Bounds on the charge gap of a C₁₂H₁₂ non-Kekulé diradical with one square in the Hubbard model

The molecule is C₁₂H₁₂, with the SMILES [CH2]C1=CC(C=C([CH2])C(=C)C=C)=C1. Its 12 carbons, numbered in that order, have one π orbital each, and the 12 bonds are 1–2–…–7, 8–9, 10–11, 2–12, 4–12, 6–8 and 8–10. The Hamiltonian is H = −t Σ hᵢⱼ + U Σ nᵢ↑nᵢ↓, where hᵢⱼ = Σσ (c†ᵢσ cⱼσ + h.c.) hops along a bond. Here t = 1 and U = 2, so energies are in units of t.

E(N) is the lowest energy of this finite lattice model with N π electrons and any spin. We bound Δ = E(13) + E(11) − 2E(12), the model's ionization energy less its electron affinity.

Bounds are rounded outwards (lower ones down, upper ones up). Differences and percentages come from the printed numbers.

The Hückel levels are ±2.3094, ±2.0065, ±1.2932, ±0.8261, ±0.5345 and 0 (twice), so 12 free electrons leave an open shell, with two in the two orbitals at 0. The graph is bipartite, so particle–hole symmetry gives E(13) = E(11) + 2.

energy | N = 11 | N = 12 | N = 13 | second difference
free electrons | −13.9394 | −13.9394 | −13.9394 | 0.0000
least interaction energy | 0 | 0 | 2 | 2
best determinant found (upper bounds) | −9.229 | −8.646 | −7.229 | 0.834
Lanczos vector (upper bounds) | −10.009 | −9.349 | −8.009 | 0.680

The Lanczos vectors have spins 1/2, 1 and 1/2. To prove Δ > 0, lower bounds on E(11) and E(13) must add up to more than 2×(−9.349) = −18.698. For each N we minimize ⟨H⟩ over moments for which ⟨A†B⟩ is a positive semidefinite matrix and ⟨A†(Σnᵢ − N)⟩ = 0, averaging over the symmetry (3↔12), and verify the dual solution in interval arithmetic. For N = 11 and 13 every multiplet has a member with total Sᶻ = ½, so that is fixed too. Rung 0 draws A and B from 1, cᵢσ, nᵢ, nᵢ↑nᵢ↓, cᵢ↑cᵢ↓ and the spins Sᵢ, and each later rung adds a family, all together with adjoints, spin-rotated images and i ↔ j.

rung | added | most moments | seconds | E(11) ≥ | E(12) ≥ | E(13) ≥ | Δ ≥ | Δ ≤
0 | – | 758 | 1.6 | −13.940 | −13.940 | −11.940 | −7.182 | 9.862
1 | nᵢ↓cᵢ↑ on the 12 atoms | 1092 | 1.9 | −10.722 | −10.030 | −8.722 | −0.746 | 2.042
2 | Sᶻᵢcⱼ↑ + S⁻ᵢcⱼ↓ on the 12 bonds | 2221 | 13 | −10.321 | −9.601 | −8.321 | 0.056 | 1.184
3 | Sᶻᵢcₖ↑ + S⁻ᵢcₖ↓ on the 14 pairs i, k two bonds apart | 4425 | 72 | −10.179 | −9.499 | −8.179 | 0.340 | 0.980

Rung 2 is the first to prove Δ > 0. By the last, 12 electrons are favoured over both 11 and 13 for every chemical potential between −9.349 + 10.179 = 0.830 and −8.179 + 9.349 = 1.170. The last brackets on the three energies are 0.170, 0.150 and 0.170 wide, which makes that on Δ 0.640 wide, or 94% of the trial states' |Δ|.

Rung 2 gives these bounds when it is told less about the sector.

rung 2 with | E(11) ≥ | E(12) ≥ | E(13) ≥ | Δ ≥ | Δ ≤
no condition on Sᶻ | −10.349 | −9.601 | −8.349 | 0.000 | 1.184
only ⟨Σnᵢ⟩ = N | −10.349 | −9.601 | −8.349 | 0.000 | 1.184

These are some of the last rung's uncertified moments, with the symmetry-averaged trial states' in brackets.

moment | N = 11 | N = 12 | N = 13
⟨n₁⟩ | 0.870 (0.827) | 1.000 (1.000) | 1.130 (1.173)
⟨n₂⟩ | 0.920 (0.928) | 1.000 (1.000) | 1.080 (1.072)
⟨n₃⟩ | 0.919 (0.925) | 1.000 (1.000) | 1.081 (1.075)
⟨n₄⟩ | 0.910 (0.914) | 1.000 (1.000) | 1.090 (1.086)
⟨n₅⟩ | 0.845 (0.771) | 1.000 (1.000) | 1.155 (1.229)
⟨n₆⟩ | 0.917 (0.922) | 1.000 (1.000) | 1.083 (1.078)
⟨n₇⟩ | 0.865 (0.831) | 1.000 (1.000) | 1.135 (1.169)
Σ⟨nᵢ↑nᵢ↓⟩ | 1.390 (1.527) | 1.764 (1.827) | 2.390 (2.527)

For other values of U rung 2 gives:

U | E(11) | E(12) | E(13) | Δ ≥ | trial Δ | Δ ≤
1 | [−11.856, −11.744] | [−11.521, −11.405] | [−10.856, −10.744] | 0.098 | 0.322 | 0.554
4 | [−8.310, −7.639] | [−6.967, −6.492] | [−4.310, −3.639] | 0.364 | 1.706 | 2.656
8 | [−6.326, −5.374] | [−4.278, −3.775] | [1.674, 2.626] | 2.898 | 4.802 | 5.808
16 | [−4.887, −3.873] | [−2.312, −1.986] | [11.113, 12.127] | 10.198 | 12.226 | 12.878